Raising a lower bound with many small moment matrices: 6 electrons in 5 orbitals of the molecule N#[C][GaH][F] with its N–C bond stretched to 2.65 Å

The molecule CHFGaN (SMILES N#[C][GaH][F]), with its N–C bond stretched from 1.15 to 2.65 Å. It lies in the xy plane. We keep 6 electrons in 5 atom-centred combinations of RHF/def2-SVP orbitals, and freeze the other 48. They are 1 = s(N), 2 = p(N), 3 = p(N→C), 4 = p(C→N), 5 = pz(N).

Let a_p and b_p remove an up and a down electron from orbital p, and E_pq = a_p†a_q + b_p†b_q. Then H = Σ h_pq E_pq + ½ Σ (pq|rs) (E_pq E_rs − δ_qr E_ps) is defined by these rounded integrals, with h_pq = h_qp and (pq|rs) = (qp|rs) = (rs|pq). Any others are set to zero. That can drop small repulsion integrals. With that and the rounding, this H is only a model of the active space. Energies are in millihartree.
h11 = −3579, h22 = −3123, h33 = −3022, h44 = −1562, h55 = −3162, h13 = −83, h14 = −36, h34 = 53
(11|11) = 692, (11|22) = 668, (11|33) = 631, (11|44) = 216, (11|55) = 679, (22|22) = 700, (22|33) = 601, (22|44) = 218, (22|55) = 640, (33|33) = 642, (33|44) = 251, (33|55) = 611, (44|44) = 568, (44|55) = 219, (55|55) = 725
(12|12) = 137, (13|13) = 123, (15|15) = 138, (23|23) = 34, (25|25) = 36, (34|34) = 9, (35|35) = 35
(11|13) = −19, (11|14) = 3, (11|34) = −35, (22|13) = 7, (22|34) = −32, (33|13) = 27, (33|34) = −33, (44|13) = 35, (44|14) = −7, (44|34) = −21, (55|13) = 7, (55|34) = −33
(12|23) = 10, (13|14) = −8, (13|34) = 3, (15|35) = 10, (23|24) = −2, (35|45) = −2

E₀ is the lowest energy of this finite-basis H for 6 electrons with total spin 0. ⟨H⟩ is linear in the moments γ_pq = ⟨E_pq⟩ and Γ(pq|rs) = ⟨E_pq E_rs⟩ − δ_qr γ_ps, the spin-free one- and two-electron reduced density matrices (RDMs). As H is real, we can take the state to be real, with γ_pq = γ_qp and Γ(pq|rs) = Γ(rs|pq) = Γ(qp|sr). Minimizing ⟨H⟩ over all values of the moments that meet a chosen set of necessary conditions is a semidefinite program, and gives a lower bound (the variational 2-RDM method, or bootstrap).

Our operators are the excitations E_pq, the triplet excitations M_pq = √6 b_p†a_q, the singlet pairs S_pq = b_q a_p + b_p a_q, the triplet pairs T_pq = √6 a_q a_p, the hole pairs S† and T†, and c_p = √2 a_p and c†. The square roots only clear fractions. Averaging a state over all directions of its spin leaves γ and Γ unchanged, so we always do so, for trial states too. Then γ and Γ determine the averages of our operators' products. Normal ordering gives
⟨S_pq†S_rs⟩ = Γ(pr|qs) + Γ(ps|qr)
For holes, add 2δ_pq w_rs + 2δ_rs w_pq − δ_ps w_rq − δ_rq w_ps to each Γ(pq|rs), where w = δ − γ.

The N-representability conditions that we impose are:
- Sum rules, two for the number of electrons and one for the total spin: Σ γ_pp = 6, Σ_r Γ(pq|rr) = 5γ_pq and Σ_r Γ(pr|rq) = −γ_pq.
- Box bounds: 0 ≤ γ_pp ≤ 2, 0 ≤ Γ(pp|qq) ≤ 4, and any other γ is within ±1 and Γ within ±2.
- ⟨A†A⟩ ≥ 0 for each single operator A above.
- The square O†O has ⟨O†O⟩ ≥ 0 for every real combination O of the operators in a chosen basis, so that their moment matrix ⟨A†B⟩ is positive semidefinite. It has a block for each type of operator, and the constant 1 counts as type E. Complete blocks give the P (S, T), Q (S†, T†) and G (E, M) conditions.

This H is small enough to diagonalize, so we do that first. To make a trial state, we take the main kets of the exact lowest state, and optimize and round their amplitudes. This trial state, which we don't normalize, gives an upper bound. In its kets, pq creates the singlet pair a_p†b_q† + a_q†b_p†, and pp creates a_p†b_p†.
ψ = 100|11 25 34⟩ + 45|11 25 44⟩ + 44|11 25 33⟩ − 5|25 33 44⟩ − 3|13 25 44⟩ − 3|14 25 33⟩
Its energy is U ≈ −10885.764. The orbitals hold 2.00, 1.00, 1.00, 1.01 and 1.00 electrons, each rounded separately. By the gap we mean U minus the lower bound, and by a gain or loss a rise or fall of the lower bound. We also solve with complete blocks beforehand, and use that bound and E₀ to judge our progress and decide when to stop.

We start with these operators in the basis:
Complete blocks: E, M
The bound is then −10972.0.

Small matrices are cheaper than large ones, so instead of enlarging that basis we now choose small sets of operators of one type, and require each set's own moment matrix to be positive semidefinite. Sets may overlap. A step can start a new set, extend one, or merge two, and its cost is the number of new entries below the diagonal. At each step we look for moves that would rule out the current minimizer, and shortlist them by cheap estimates that use ψ. We try each candidate by solving again, and keep the one that gains most for its cost. Those that we show or work through are picked afterwards: the best of each sort of move, and a random sample of the others. Choices are made before rounding, and ties or very near ties are broken arbitrarily. Gains, losses and computed bounds follow from the rounded gaps, so a very small gain or loss shows as zero. Moments, matrix entries, weights and other diagnostics are each rounded from unrounded values, so they can disagree in the last digits, or show as zero when small. Numbers are computed in floating point unless they are called proved. Proved bounds are rounded outwards, and the windows between them come from the printed numbers. By the minimizer we mean the optimal moments, taken near their analytic centre if they aren't unique.

The dual solution is a certificate: it writes ⟨H⟩ as the bound plus nonnegative terms, such as weighted squares. A term's slack is its value in ψ, so the slacks add up to the gap and show where the bound, or ψ, falls short. In a tight certificate, an operator's square can therefore have a large weight only if the operator nearly annihilates ψ. A certificate's split into squares isn't unique, so squares that we quote in different places can come from different splits.

Step 1. The gap is 86.2. We try 18 candidates, and show 4.
Terms with most slack, taking at most one from each block: the square of E12 + 0.32 E21 + 0.09 E32 + 0.08 E23 + … with weight 120 has 12; the square of M15 + 0.39 M53 − 0.32 M51 − 0.3 M35 + … with weight 20 has 11.
The minimizer has Γ(35|35) = −0.36 (0.00 in ψ; coefficient 35 in ⟨H⟩, counting every term with this moment), Γ(15|15) = −0.30 (0.00 in ψ; coefficient 138 in ⟨H⟩), Γ(13|13) = −0.27 (−0.02 in ψ; coefficient 123 in ⟨H⟩), γ11 = 1.90, γ33 = 0.99, γ55 = 1.04, Γ(11|11) = 1.89, Γ(33|33) = 0.13 and Γ(55|55) = 0.08. For O = S55† + 0.8 S11† + 0.8 S33†,
⟨O†O⟩ = [4 − 4γ55 + 2Γ(55|55)] + 0.64[4 − 4γ11 + 2Γ(11|11)] + 0.64[4 − 4γ33 + 2Γ(33|33)] + 3.2Γ(15|15) + 3.2Γ(35|35) + 2.56Γ(13|13) = 0.00 + 0.12 + 0.19 − 0.96 − 1.15 − 0.69 = −2.49, against 0.17 in ψ.
candidate | a violated O | ⟨O†O⟩ | in ψ | cost | gain
start {S33, S55} | S55 + 0.9 S33 | −0.91 | 0.27 | 1 | 0.4
start {S11†, S33†, S55†} | S55† + 0.8 S11† + 0.8 S33† | −2.5 | 0.17 | 3 | 32.1
start {S22†, S44†} | S22† + 0.9 S44† | −1.2 | 0.26 | 1 | 0.7
start {T13†, T14†} | T13† − 0.7 T14† | −0.060 | 0 | 1 | 0.2
We start {S11†, S33†, S55†}.

Step 2. The gap is 54.1. We try 18 candidates, and show 5.
Terms with most slack: the square of M12 − 0.3 M21 + 0.07 M23 − 0.03 M24 + … with weight 45 has 12; the square of E12 + 0.29 E21 + 0.13 E32 + 0.12 E23 + … with weight 95 has 9.
The minimizer has Γ(12|12) = −0.27 (0.00 in ψ; coefficient 137 in ⟨H⟩) and Γ(11|11) = 1.92 (1.99 in ψ). For A = S11†, B = S14† and C = S22†,
⟨A†A⟩ = 4 − 4γ11 + 2Γ(11|11) = 0.147
⟨A†B⟩ = −2γ14 + 2Γ(11|14) = −0.026, ⟨B†B⟩ = 2 − γ11 − γ44 + Γ(11|44) + Γ(14|41) = 0.06
⟨A†C⟩ = 2Γ(12|12) = −0.534, ⟨B†C⟩ = 2Γ(12|42) = −0.02, ⟨C†C⟩ = 4 − 4γ22 + 2Γ(22|22) = 1.81
So O = A + 0.4B + 0.3C has ⟨O†O⟩ = −0.027, against 0.0024 in ψ.
candidate | a violated O | ⟨O†O⟩ | in ψ | cost | gain
add S22† to {S11†, S33†, S55†} | S11† + 0.9 S22† + 0.9 S55† | −1.7 | <0.01 | 3 | 48.4
start {S22, S33, S55} | S33 + 0.7 S22 + 0.6 S55 | −0.81 | 0.33 | 3 | 1.7
start {S11†, S14†, S22†} | S11† + 0.4 S14† + 0.3 S22† | −0.027 | 0.0024 | 3 | 1.0
start {S11†, S22†, S55†} | S11† + 0.9 S22† + 0.9 S55† | −1.7 | <0.01 | 3 | 26.9
start {S22†, S55†} | S55† + 0.9 S22† | −0.32 | 0 | 1 | 0.7
We add S22† to {S11†, S33†, S55†}.

Step 3. The gap is 5.70. We try 20 candidates, and show 5.
The minimizer has γ22 = 1.221 (1.00 in ψ), Γ(12|42) = −0.040 (0.00 in ψ; coefficient 0 in ⟨H⟩), γ44 = 1.017 (1.005 in ψ), γ11 = 1.993, Γ(11|44) = 2.027, Γ(14|41) = −1.011 and Γ(22|22) = 0.64. For O = S14† + 0.2 S22†,
⟨O†O⟩ = [2 − γ11 − γ44 + Γ(11|44) + Γ(14|41)] + 0.04[4 − 4γ22 + 2Γ(22|22)] + 0.8Γ(12|42) = 0.0060 + 0.0158 − 0.0320 = −0.0102, against 0.0015 in ψ.
candidate | a violated O | ⟨O†O⟩ | in ψ | cost | gain
add S13† to {S11†, S22†, S33†, S55†} | S13† + 0.8 S22† + 0.5 S55† | −0.21 | 0.001 | 4 | 1.24
start {S33, S34, S55} | S33 + 0.9 S55 − 0.5 S34 | −0.87 | 0.016 | 3 | 0.97
start {S14†, S22†} | S14† + 0.2 S22† | −0.010 | 0.0015 | 1 | 0.08
start {S14†, S55†} | S14† + 0.1 S55† | −0.0052 | 0.0015 | 1 | 0.06
start {S22†, S34†, S44†} | S44† − 0.8 S22† + 0.6 S34† | −0.58 | 0.043 | 3 | 0.47
We start {S33, S34, S55}.

Step 4. The gap is 4.73. We try 18 candidates, and show 5.
Slack in each block or other part of the certificate, leaving out any that rounds to zero: single operators 0.02, E 1.93, M 2.10, S 0.07, S† 0.61.
Terms with most slack: the square of M15 − 0.15 M53 − 0.12 M45 − 0.08 M35 + … with weight 15 has 0.8; the square of E12 + 0.57 E24 − 0.37 E32 − 0.25 E23 + … with weight 4.6 has 0.7.
candidate | a violated O | ⟨O†O⟩ | in ψ | cost | gain
add S22 to {S33, S34, S55} | S55 + 0.8 S22 − 0.5 S34 | −0.51 | 0.42 | 3 | 1.42
add S34† to {S11†, S22†, S33†, S55†} | S22† + 0.8 S55† − 0.5 S34† | −0.51 | 0.42 | 4 | 0.50
start {S13†, S14†, S55†} | S13† + 0.7 S14† + 0.1 S55† | −0.012 | 0.0043 | 3 | 0.06
start {S14†, S22†, S55†} | S14† + 0.7 S22† + 0.6 S55† | −0.20 | 0.001 | 3 | 0.82
start {T15†, T35†, T45†} | T15† + 0.07 T35† + 0.07 T45† | −0.0023 | 0.0028 | 3 | 0.01
We add S22 to {S33, S34, S55}.

Step 5. The gap is 3.31. We try 18 candidates, and show 7.
candidate | a violated O | ⟨O†O⟩ | in ψ | cost | gain
add S13† to {S11†, S22†, S33†, S55†} | S13† + 0.8 S22† + 0.6 S55† | −0.41 | 0.001 | 4 | 2.04
start {S13, S22, S55} | S55 + 0.6 S22 + 0.2 S13 | −0.049 | 0.040 | 3 | 0.03
start {S13†, S14†, S22†} | S13† + S14† + 0.7 S22† | −0.22 | 0.006 | 3 | 0.29
start {S13†, S22†, S55†} | S13† + 0.8 S22† + 0.6 S55† | −0.41 | 0.001 | 3 | 1.95
start {S14†, S22†} | S14† + 0.4 S22† | −0.055 | 0.0015 | 1 | 0.14
start {S14†, S55†} | S14† + 0.13 S55† | −0.0037 | 0.0015 | 1 | 0.01
start {S33†, S34†, S44†} | S44† + 0.6 S34† + 0.3 S33† | −0.023 | 0.0010 | 3 | 0.10
We start {S13†, S22†, S55†}.

Step 6. The gap is 1.355. We try 18 candidates, and show 5.
Slack by part: E 0.54, M 0.48, S 0.07, S† 0.27.
Terms with most slack: the square of M45 + 0.96 M35 − 0.36 M15 − 0.11 M53 + … with weight 0.54 has 0.43; the square of E44 + 0.2 E34 − 0.19 E43 − 1.27 + … with weight 411 has 0.40; the square of S11† + 0.23 S22† + 0.21 S55† + 0.18 S33† with weight 143 has 0.22.
candidate | a violated O | ⟨O†O⟩ | in ψ | cost | gain
merge {S11†, S22†, S33†, S55†} and {S13†, S22†, S55†} | S11† + S13† − 0.1 S22† | −0.0074 | 0.00067 | 2 | 0.088
add S13 to {S22, S33, S34, S55} | S33 − 0.45 S34 − 0.2 S55 − 0.1 S13 | −0.0056 | 0.0057 | 4 | 0.015
add S13† to {S11†, S22†, S33†, S55†} | S11† + S13† − 0.1 S22† | −0.0074 | 0.00067 | 4 | 0.088
start {S34, S44, S55} | S44 − 0.5 S34 − 0.3 S55 | −0.029 | 0.014 | 3 | 0.004
start {S34†, S44†} | S44† + 0.44 S34† | −0.013 | 0 | 1 | 0.056
We start {S34†, S44†}.

Step 7. The gap is 1.299. We try 21 candidates, and show 6.
The minimizer has Γ(11|33) = 1.976 (1.990 in ψ) and Γ(12|12) = 0.032 (0.000 in ψ; coefficient 137 in ⟨H⟩). For A = S13†, B = S11† and C = S22†,
⟨A†A⟩ = 2 − γ11 − γ33 + Γ(11|33) + Γ(13|31) = 0.0029
⟨A†B⟩ = −2γ13 + 2Γ(11|13) = −0.0029, ⟨B†B⟩ = 4 − 4γ11 + 2Γ(11|11) = 0.007
⟨A†C⟩ = 2Γ(12|32) = 0.033, ⟨B†C⟩ = 2Γ(12|12) = 0.063, ⟨C†C⟩ = 4 − 4γ22 + 2Γ(22|22) = 0.76
So O = A + 0.9B − 0.1C has ⟨O†O⟩ = −0.0070, against 0.00037 in ψ.
candidate | a violated O | ⟨O†O⟩ | in ψ | cost | gain
merge {S11†, S22†, S33†, S55†} and {S13†, S22†, S55†} | S13† + 0.9 S11† − 0.1 S22† | −0.0070 | 0.00037 | 2 | 0.066
add S34† to {S11†, S22†, S33†, S55†} | S33† + 0.9 S22† + 0.6 S55† + 0.5 S34† | −0.27 | 0.004 | 4 | 0.106
add S34† to {S13†, S22†, S55†} | S13† + 0.26 S22† + 0.23 S55† + 0.05 S34† | −0.0038 | 0.00067 | 3 | 0.078
add S11† to {S34†, S44†} | S11† + S44† + 0.4 S34† | −0.031 | 0.0002 | 2 | 0.014
start {S34, S44, S55} | S44 − 0.5 S34 − 0.2 S55 | −0.026 | 0.014 | 3 | 0.007
start {S11†, S22†, S44†} | S11† + 0.1 S44† − 0.07 S22† | −0.0044 | 0.00006 | 3 | 0.012
We merge {S11†, S22†, S33†, S55†} and {S13†, S22†, S55†}.

Step 8. The gap is 1.233. We try 18 candidates, and show 7.
The minimizer has Γ(22|34) = 0.57 (0.74 in ψ; coefficient −64 in ⟨H⟩) and γ22 = 1.07 (1.00 in ψ). For A = S24† and B = S23†,
⟨A†A⟩ = 2 − γ22 − γ44 + Γ(22|44) + Γ(24|42) = 0.4017
⟨A†B⟩ = −γ34 + Γ(22|34) + Γ(23|42) = −0.4540, ⟨B†B⟩ = 2 − γ22 − γ33 + Γ(22|33) + Γ(23|32) = 0.5107
So O = A + 0.9B has ⟨O†O⟩ = −0.0018, against 0.24 in ψ.
candidate | a violated O | ⟨O†O⟩ | in ψ | cost | gain
merge {S34†, S44†} and {S11†, S13†, S22†, S33†, S55†} | S33† + 0.9 S22† + 0.7 S55† + 0.5 S34† + 0.1 S13† − 0.04 S11† | −0.30 | 0.003 | 10 | 0.261
add S14 to {S22, S33, S34, S55} | S33 − 0.43 S34 + 0.12 S22 − 0.04 S14 | −0.0015 | 0.0079 | 4 | 0.004
add S14† to {S11†, S13†, S22†, S33†, S55†} | S14† − 0.8 S22† − 0.6 S55† − 0.3 S33† | −0.014 | 0.018 | 5 | 0.003
add S34† to {S11†, S13†, S22†, S33†, S55†} | S33† + 0.9 S22† + 0.7 S55† + 0.5 S34† | −0.30 | 0.004 | 5 | 0.203
start {S34, S44, S55} | S44 − 0.5 S34 − 0.4 S55 | −0.045 | 0.014 | 3 | 0.004
start {S11†, S33†, S34†} | S11† + 0.7 S33† + 0.3 S34† | −0.0044 | 0.0020 | 3 | 0.009
start {S23†, S24†} | S24† + 0.9 S23† | −0.0018 | 0.24 | 1 | 0.000
We add S34† to {S11†, S13†, S22†, S33†, S55†}.

We stop here, because the gap meets our target of 1.114. We did try 18 more candidates, which would have gained up to 0.058, but we leave them out. We end with 3 sets and 22 entries, for which the bound is −10886.794 and the gap is 1.030:
set | loss if removed
S22, S33, S34, S55 | 3.01
S34†, S44† | 0.070
S11†, S13†, S22†, S33†, S34†, S55† | 66.8
Merging all the sets of each type would take 27 entries and leave a gap of 0.972.

Completing every block, which gives all of P, Q and G, would leave a gap of 0.782. Adding the T1 and T2 conditions as well, ⟨O†O + OO†⟩ ≥ 0 for every cubic O, would leave 0.019.

The sum-of-squares certificate for the conditions that we chose, rounded to rational numbers and verified in exact arithmetic, proves E₀ ≥ −10886.794. These are some of its main squares:
weight | operator | slack
376 | E44 + 0.2 E34 − 0.19 E43 − 1.28 + … | 0.28
182 | M22 + M55 + 0.98 M33 + 0.9 M44 + … | 0.01
37 | M14 + 0.3 M34 − 0.21 M33 − 0.14 M43 + … | 0.03
14 | S44† + 0.44 S34† | 0.0002
6.9 | S33 + 0.46 S55 − 0.44 S34 + 0.42 S22 | 0.06
5.4 | M34 − 0.63 M33 − 0.63 M43 + 0.1 M44 + … | 0.02
The sum M22 + M55 is √6 times the spin-lowering operator of p(N) and pz(N) together, whose spins largely cancel: its square averages to 0 in ψ, against 3.0 for M22 alone.
To see why M34 and M33 go together, note that M34|11 25 44⟩ = M33|11 25 34⟩. These kets have amplitudes 45 and 100 in ψ, so they cancel in M34 − 0.45 M33. Its square averages to 0.0027 in ψ, against 0.51 for M34 alone.
Note that S44†|11 25 33⟩ = −S34†|11 25 34⟩. These kets have amplitudes 44 and 100 in ψ, so they cancel in S44† + 0.44 S34†. Its square averages to 0 in ψ, against 0.32 for S44† alone.

With the trial state, we have proved −10886.794 ≤ E₀ ≤ −10885.763, a window of 1.031. Our earlier diagonalization gave E₀ ≈ −10885.783, so the lower bound is off by 1.011 and the upper by 0.020.